Critical couplings of the tail 1/r^(5/2) outside a hard core, from Birman–Schwinger traces

In the continuum in three dimensions, H = −∇² − g v(r) (ħ = 1, mass ½), with v(r) = 1/r^(5/2) outside a hard core at r = 1, where the wavefunction vanishes. Bound states with ℓ = 0 appear at couplings g₁ < g₂ < …. Bound the first two from the sums Tₙ = Σⱼ gⱼ⁻ⁿ, then repeat for ℓ = 1 and for ℓ = 2.

Bounds are rounded outwards (lower ones down, upper ones up). Percentages come from the printed numbers.

At zero energy the decaying radial function is f/r, with f″ = −g v f and f(∞) = 1. It fits the core when the Jost function D(g) = f(1) vanishes. In f = Σ(−g)ⁿfₙ, with f₀ = 1, the step from v fₙ to fₙ₊₁ turns r^(−p) into r^(2−p)/((p − 2)(p − 1)). With D = Σ(−g)ⁿdₙ:

v f₀ = 1/r^(5/2)
f₁ = 4/(3√r)
d₁ = 4/3 ≈ 1.333333
v f₁ = 4/(3r³)
f₂ = 2/(3r)
d₂ = 2/3 ≈ 0.6666667
v f₂ = 2/(3r^(7/2))
f₃ = 8/(45r^(3/2))
d₃ = 8/45 ≈ 0.1777778
v f₃ = 8/(45r⁴)
f₄ = 4/(135r²)
d₄ = 4/135 ≈ 0.02962963
d₅ = 16/4725, d₆ = 4/14175

Decimals are shown rounded, and later steps use unrounded values. D is the determinant Π(1 − g/gⱼ) of a positive kernel, so T₁ = d₁, T₂ = d₁T₁ − 2d₂, and so on by Newton's identities:

T₂ = 16/9 − 4/3 = 4/9 ≈ 0.4444444
T₃ = 16/27 − 8/9 + 8/15 = 32/135 ≈ 0.2370370
T₄ = 128/405 − 8/27 + 32/135 − 16/135 = 56/405 ≈ 0.1382716
T₅ ≈ 0.08277484, T₆ ≈ 0.04997844

Positivity means Tₙ^(−1/n) < g₁ < Tₙ₋₁/Tₙ. By Bonferroni's inequalities, the first zero of D cut off at order n is a lower bound for odd n and an upper one for even n. A validated node count gives 1.648413 < g₁ < 1.648414, and brackets give each printed bound's relative error, from the middle of that interval.

n | Tₙ^(−1/n) | Tₙ₋₁/Tₙ | zero at order n
1 | 0.75 (55%) | none | 0.75 (55%)
2 | 1.50 (9.0%) | 3.00 (82%) | none
3 | 1.615 (2.0%) | 1.88 (14%) | 1.30 (21%)
4 | 1.6398 (0.52%) | 1.715 (4.0%) | none
5 | 1.6459 (0.15%) | 1.671 (1.4%) | 1.620 (1.7%)
6 | 1.64766 (0.046%) | 1.6563 (0.48%) | 1.6519 (0.21%)

Four traces also define a 2×2 Ritz problem, (T₁ − gT₂)(T₃ − gT₄) = (T₂ − gT₃)², or g² − 15g + 45/2 = 0. Its roots G₁ ≈ 1.69052 and G₂ ≈ 13.309 give g₁ ≤ 1.691, 1.6 times closer than T₃/T₄, and g₂ ≤ 13.31. Taking G₂⁻⁴ ≈ 0.0000319 out of T₄ raises that trace's bound from 1.639897 to g₁ ≥ 1.639992, which removes 1.1% of its error. Taking G₁⁻² ≈ 0.34991 out of T₂ gives g₂ ≥ 3.25, which is 27% below the node count's g₂ ≈ 4.4281.

For ℓ = 1, the divisor is (p − 2)(p + 1):
v f₀ = 1/r^(5/2)
f₁ = 4/(7√r)
d₁ = 4/7 ≈ 0.5714286
v f₁ = 4/(7r³)
f₂ = 1/(7r)
d₂ = 1/7 ≈ 0.1428571
v f₂ = 1/(7r^(7/2))
f₃ = 4/(189r^(3/2))
d₃ = 4/189 ≈ 0.02116402
v f₃ = 4/(189r⁴)
f₄ = 2/(945r²)
d₄ = 2/945 ≈ 0.002116402
T₂ = 16/49 − 2/7 = 2/49 ≈ 0.04081633
T₃ = 8/343 − 4/49 + 4/63 = 16/3087 ≈ 0.005183026
T₄ = 64/21609 − 2/343 + 16/1323 − 8/945 = 82/108045 ≈ 0.0007589430
Then g² − 54g + 315 = 0, so 6.02 ≤ g₁ ≤ 6.66 and, from T₃, 8.2 ≤ g₂ ≤ 47.4.

For ℓ = 2, the divisor is (p − 2)(p + 3):
v f₀ = 1/r^(5/2)
f₁ = 4/(11√r)
d₁ = 4/11 ≈ 0.3636364
v f₁ = 4/(11r³)
f₂ = 2/(33r)
d₂ = 2/33 ≈ 0.06060606
v f₂ = 2/(33r^(7/2))
f₃ = 8/(1287r^(3/2))
d₃ = 8/1287 ≈ 0.006216006
v f₃ = 8/(1287r⁴)
f₄ = 4/(9009r²)
d₄ = 4/9009 ≈ 0.0004440004
T₂ = 16/121 − 4/33 = 4/363 ≈ 0.01101928
T₃ = 16/3993 − 8/363 + 8/429 = 32/51909 ≈ 0.0006164634
T₄ = 128/570999 − 8/11979 + 32/14157 − 16/9009 = 488/11990979 ≈ 0.00004069726
Then g² − 117g + 3003/2 = 0, so 12.52 ≤ g₁ ≤ 14.7 and, from T₄, 15.1 ≤ g₂ ≤ 102.4.

In these two cases node counts give g₁ ≈ 6.1704 and 13.096, and g₂ ≈ 11.542 and 21.237, so g₂/g₁ goes from 2.69 to 1.87 and 1.62. Bargmann's 1/T₁ now falls short of g₁ by 72% and 79%, and T₂^(−1/2) by 20% and 27%. These intervals don't order the second ℓ = 0 level and the first ℓ = 2 level, which the node count puts at g ≈ 4.4281 and 13.096.